A moment hierarchy for spins 3/2 on a 9-site fragment of the triangular lattice

All 9 sites have spin s = 3/2. H = Σ J Sᵢ·Sⱼ over 12 bonds:
J = 1 on 1–2, 1–3, 2–3, 2–4, 3–4, 4–5, 5–7, 6–7, 6–8, 6–9, 7–9, 8–9
It has 262,144 states and 8 site symmetries. Enclose its ground-state energy E₀.

Bounds are rounded outwards (lower ones down, upper ones up). Gaps and percentages come from the printed bounds.

Luttinger–Tisza. As a matrix, J + diag(μ) ⪰ 0 for μ = 2 on {1,5,8}, 1 on {2,3,6,9} and 3 on {4,7}. Then H + ½Σ μSᵢ² is a sum of squares, and E₀ ≥ −½Σ μ s(s+1) = −½(3×2×3.75 + 4×1×3.75 + 2×3×3.75) ≥ −30.000. With s² instead, unentangled states have ⟨H⟩ ≥ −18.000.

Or split H into solvable pieces and their symmetry images, and add up the minima. S(A) sums the spins on the sites A:
  S₄·S(2,3,5) ≥ −(3/2)×(9/2 + 1) = −8.25; likewise S₇·S(5,6,9)
  0.5 S(1,2,3)² ≥ 0.5×(1/2)×(3/2) = 0.375; likewise S(6,8,9)²
Subtract the squares' s(s+1) terms, 3×3.75 = 11.25. So E₀ ≥ −2×8.25 + 2×0.375 − 11.25 = −27. Luttinger–Tisza's optimum would make S₄·S(2,3,5) ≈ −11.2, below its minimum.

From above, couple spins of sizes a and b to c (a ⊗ b → c), step by step. In a coupled state Sᵢ acts as gᵢS(A) (projection theorem), with g = 1 at first. Joining A to B adds the energy K times the product S(A)·S(B), where K = Σ J gᵢgⱼ over the bonds between them:
  Align S(1,4) to 3: g = 1/2.
  Align S(2,3) to 3: g = 1/2, inner bonds 1×2.25 = 2.25.
  Align S(6,9) to 3: g = 1/2, inner bonds 1×2.25 = 2.25.
  S(6,9) with S₈, 3 ⊗ 3/2 → 3/2: product (3.75 − 12 − 3.75)/2 = −6, K = 2×1×(1/2) = 1, energy −6; g scales by (12 − 6)/3.75 = 8/5 and −3/5.
  S₅ with S(6,8,9), 3/2 ⊗ 3/2 → 3: product (12 − 3.75 − 3.75)/2 = 2.25, K = 0, energy 0; g scales by 1/2 and 1/2.
  S(5,6,8,9) with S₇, 3 ⊗ 3/2 → 3/2: product (3.75 − 12 − 3.75)/2 = −6, K = 1×(1/2) + 2×1×(2/5) = 1.3, energy −7.8; g scales by (12 − 6)/3.75 = 8/5 and −3/5.
  S(2,3) with S(5…9), 3 ⊗ 3/2 → 9/2: product (24.75 − 12 − 3.75)/2 = 4.5, K = 0, energy 0; g scales by (12 + 4.5)/24.75 = 2/3 and 1/3.
  S(1,4) with S(2,3,5…9), 3 ⊗ 9/2 → 3/2: product (3.75 − 12 − 24.75)/2 = −16.5, K = 4×1×(1/3)×(1/2) + 1×(4/15)×(1/2) = 0.8, energy −13.2.
So E₀ ≤ 2×2.25 − 6 − 7.8 − 13.2 = −22.5, with S = 3/2.

Matrix-product states of spin 3/2 keeping 10, 30 and 35 multiplets (0.8 s) certify E₀ ≤ −23.349, −23.350 and −23.350. From below, minimize ⟨H⟩ over moments that obey ⟨O†O⟩ ≥ 0 for O in a growing span of operators, and two commutator conditions that any ground state meets. Quadratics are Sᵢ·Sⱼ, Sᵢ×Sⱼ and the symmetric traceless tensors SᵢᵃSⱼᵇ (also with i = j). Gaps are relative to the best trial energy, −23.350:
  the identity and the 9 spins, which is Luttinger–Tisza with the best μ (13 moments, <0.1 s): E₀ ≥ −30.000, gap 28%
  + quadratics on the 12 bonds (82 moments, <0.1 s): E₀ ≥ −23.843, gap 2.1%
  + quadratics on 19 pairs within distance 2 (131 moments, <0.1 s): E₀ ≥ −23.646, gap 1.3%
  + quadratics on all 36 pairs (181 moments, 0.2 s): E₀ ≥ −23.575, gap 0.96%
  + ⟨[H, Sᵢ·Sⱼ×Sₖ]⟩ = 0 (181 moments, 0.1 s): E₀ ≥ −23.550, gap 0.86%
  + ⟨[O†, [H, O]]⟩ ≥ 0 (181 moments, 0.4 s): E₀ ≥ −23.538, gap 0.81%
  + Sᵢ(Sⱼ·Sₖ) and Sᵢ·Sⱼ×Sₖ on connected sites (446 moments, 0.8 s): E₀ ≥ −23.480, gap 0.56%
So −2.6089 ≤ E₀/9 ≤ −2.5944. Entanglement gains at least −18 + 23.35 = 5.35, and the enclosure's width, 0.13, is 2.4% of that.

The quadratics gain 6.425 in reaching −23.575. That bound falls to −24.140 (9% of the gain lost) without Sᵢ·Sⱼ, falls to −27.167 (56% of the gain lost) without Sᵢ×Sⱼ and barely changes without the tensors.

Uncertified mean ⟨Sᵢ·Sⱼ⟩ in the last relaxation (trial state in brackets), for 27 of the 36 pairs:
  distance 1: −2.70 (−2.96) on 4 pairs like 1–2, 1.14 (2.25) on 2 pairs like 2–3, −2.42 (−2.71) on 4 pairs like 2–4, −2.64 (−2.58) on 2 pairs like 4–5
  distance 2: 2.15 (2.16) on 2 pairs like 1–4, 1.69 (1.93) on 4 pairs like 2–5, 1.67 (1.64) on 4–7
  distance 3: −1.86 (−1.85) on 2 pairs like 1–5
  distance 4: 1.36 (1.36) on 2 pairs like 1–7
  distance 5: −1.11 (−1.28) on 4 pairs like 1–6
The pieces' gap of 16% arises as the trial state's unrounded correlations give S₄·S(2,3,5) ≈ −8.00 against −8.25 and 0.5 S(1,2,3)² ≈ 2.0 against 0.375.

With ⟨H⟩ at most the trial energy, quadratics and commutators certify that in any ground state ⟨Sᵢ·Sⱼ⟩, averaged over the 2 pairs like 2–3, is in [−0.06, 2.25], which leaves its sign open. Likewise S(S+1) ≤ 4.1, so the total spin is at most 3/2.